A sum of squares for a p-wave superconductor on an infinite decorated chain of three sites per cell

The c are fermion operators, and n = c†c. The number of particles is free. H is the sum of h over all shifts of the site numbers by multiples of 3. Enclose the ground-state energy per cell, e₀, for
  (a) h = −n₃ + (c₃c₁ + c₃c₂ + c₆c₃ − 3c†₁c₃ − 3c†₂c₃ − 3c†₃c₆ + h.c.)
  (b) h = n₃ + (2c₃c₁ + 2c₃c₂ + 2c₆c₃ − c†₁c₃ − c†₂c₃ − c†₃c₆ + h.c.)

Bounds are rounded outwards (lower ones down, upper ones up). Percentages come from the rounded numbers as printed.

(a) The aim is to write the energy as a constant plus squares A†A, whose means cannot be negative. H is unchanged by complex conjugation and shifts. Average the ground state over the group that these generate, and write ≃ between operators that then have equal means. Then h ≃ −n₃ + 2c₃c₁ + 2c₃c₂ + 2c₆c₃ − 6c†₁c₃ − 6c†₂c₃ − 6c†₃c₆. Take
  A₁ = 4c₃ + 4c₄ + 4c₅ − 6c₆ + c†₃ + c†₄ + c†₅ + 3c†₆
    A₁†A₁ = 12 + 15n₃ + 15n₄ + 15n₅ + 27n₆ + (18c₆c₃ + 18c₆c₄ + 18c₆c₅ + 15c†₃c₄ + 15c†₃c₅ − 27c†₃c₆ + 15c†₄c₅ − 27c†₄c₆ − 27c†₅c₆ + h.c.) ≃ 12 + 15n₁ + 15n₂ + 42n₃ + 36c₃c₁ + 36c₃c₂ + 36c₆c₃ + 30c†₁c₂ − 54c†₁c₃ − 54c†₂c₃ + 30c†₃c₄ + 30c†₃c₅ − 54c†₃c₆
  A₂ = 5c†₃ + 5c†₄ + 5c†₅ + 9c†₆
    A₂†A₂ = 156 − 25n₃ − 25n₄ − 25n₅ − 81n₆ − (25c†₃c₄ + 25c†₃c₅ + 45c†₃c₆ + 25c†₄c₅ + 45c†₄c₆ + 45c†₅c₆ + h.c.) ≃ 156 − 25n₁ − 25n₂ − 106n₃ − 50c†₁c₂ − 90c†₁c₃ − 90c†₂c₃ − 50c†₃c₄ − 50c†₃c₅ − 90c†₃c₆
Let W = 5A₁†A₁ + 3A₂†A₂, and compare it with the energy term by term:
operator | coefficient in W | in 90h
c†₁c₃ | 5·(−54) + 3·(−90) = −540 | −540
c†₂c₃ | 5·(−54) + 3·(−90) = −540 | −540
c†₃c₆ | 5·(−54) + 3·(−90) = −540 | −540
c₃c₁ | 5·36 = 180 | 180
c₃c₂ | 5·36 = 180 | 180
c₆c₃ | 5·36 = 180 | 180
n₃ | 5·42 + 3·(−106) = −108 | −90
c†₃c₄ | 5·30 + 3·(−50) = 0 | 0
c†₃c₅ | 5·30 + 3·(−50) = 0 | 0
n₁ | 5·15 + 3·(−25) = 0 | 0
c†₁c₂ | 5·30 + 3·(−50) = 0 | 0
n₂ | 5·15 + 3·(−25) = 0 | 0
1 | 5·12 + 3·156 = 528 | 0
So 90h ≃ W − 528 + 18n₃. As ⟨W⟩ ≥ 0 and products of n's have means in [0, 1] and the other terms in [−½, ½], e₀ ≥ −88/15 ≥ −5.8667.

For an upper bound, take the state (unnormalized; a ket lists its sites' occupations, and its own creation operators stand in the order of those sites), repeated every three sites:
  5|110⟩ + 4|101⟩ − 4|011⟩ on sites 1, 2 and 3, with ⟨c†₁c₃⟩ = ⟨c†₂c₃⟩ = 20/57, ⟨c₃c₁⟩ = ⟨c₃c₂⟩ = 0, ⟨n₃⟩ = 32/57
The blocks are created one after another. Between two of them, hopping and pairing have mean 0, and densities are independent. This gives −12·(20/57) = −80/19 from the hopping, 0 from the pairing and −32/57 from the site terms. So ⟨h⟩ = −272/57 ≤ −4.7719.

Hence −5.8667 ≤ e₀ ≤ −4.7719, a gap of 26% of the energy that the trial state gains by hopping and pairing (4.211). A ring of 12 sites gives −5.300 (uncertified).

(b) Average as before. Then h ≃ n₃ + 4c₃c₁ + 4c₃c₂ + 4c₆c₃ − 2c†₁c₃ − 2c†₂c₃ − 2c†₃c₆. Take
  A₁ = c₃ + c₄ + c₅ + 2c†₆
    A₁†A₁ = 4 + n₃ + n₄ + n₅ − 4n₆ + (2c₆c₃ + 2c₆c₄ + 2c₆c₅ + c†₃c₄ + c†₃c₅ + c†₄c₅ + h.c.) ≃ 4 + n₁ + n₂ − 3n₃ + 4c₃c₁ + 4c₃c₂ + 4c₆c₃ + 2c†₁c₂ + 2c†₃c₄ + 2c†₃c₅
  A₂ = 3c₃ + 3c₄ + 3c₅ − 11c₆ + 5c†₃ + 5c†₄ + 5c†₅ + 3c†₆
    A₂†A₂ = 84 − 16n₃ − 16n₄ − 16n₅ + 112n₆ + (64c₆c₃ + 64c₆c₄ + 64c₆c₅ − 16c†₃c₄ − 16c†₃c₅ − 48c†₃c₆ − 16c†₄c₅ − 48c†₄c₆ − 48c†₅c₆ + h.c.) ≃ 84 − 16n₁ − 16n₂ + 96n₃ + 128c₃c₁ + 128c₃c₂ + 128c₆c₃ − 32c†₁c₂ − 96c†₁c₃ − 96c†₂c₃ − 32c†₃c₄ − 32c†₃c₅ − 96c†₃c₆
Let W = 16A₁†A₁ + A₂†A₂:
operator | in W | in 48h
c†₁c₃ | −96 | −96
c†₂c₃ | −96 | −96
c†₃c₆ | −96 | −96
c₃c₁ | 16·4 + 128 = 192 | 192
c₃c₂ | 16·4 + 128 = 192 | 192
c₆c₃ | 16·4 + 128 = 192 | 192
n₃ | 16·(−3) + 96 = 48 | 48
c†₃c₄ | 16·2 − 32 = 0 | 0
c†₃c₅ | 16·2 − 32 = 0 | 0
n₁ | 16 − 16 = 0 | 0
c†₁c₂ | 16·2 − 32 = 0 | 0
n₂ | 16 − 16 = 0 | 0
1 | 16·4 + 84 = 148 | 0
So 48h ≃ W − 148. As ⟨W⟩ ≥ 0, e₀ ≥ −37/12 ≥ −3.0834.

For an upper bound, take the state, repeated every three sites:
  5|000⟩ − 3|101⟩ − 3|011⟩ on sites 1, 2 and 3, with ⟨c†₁c₃⟩ = ⟨c†₂c₃⟩ = 0, ⟨c₃c₁⟩ = ⟨c₃c₂⟩ = −15/43, ⟨n₃⟩ = 18/43
This gives 0 from the hopping, 8·(−15/43) = −120/43 from the pairing and 18/43 from the site terms. So ⟨h⟩ = −102/43 ≤ −2.3720.

Hence −3.0834 ≤ e₀ ≤ −2.3720, a gap of 25% of the energy that the trial state gains by hopping and pairing (2.791). A ring of 12 sites gives −2.768.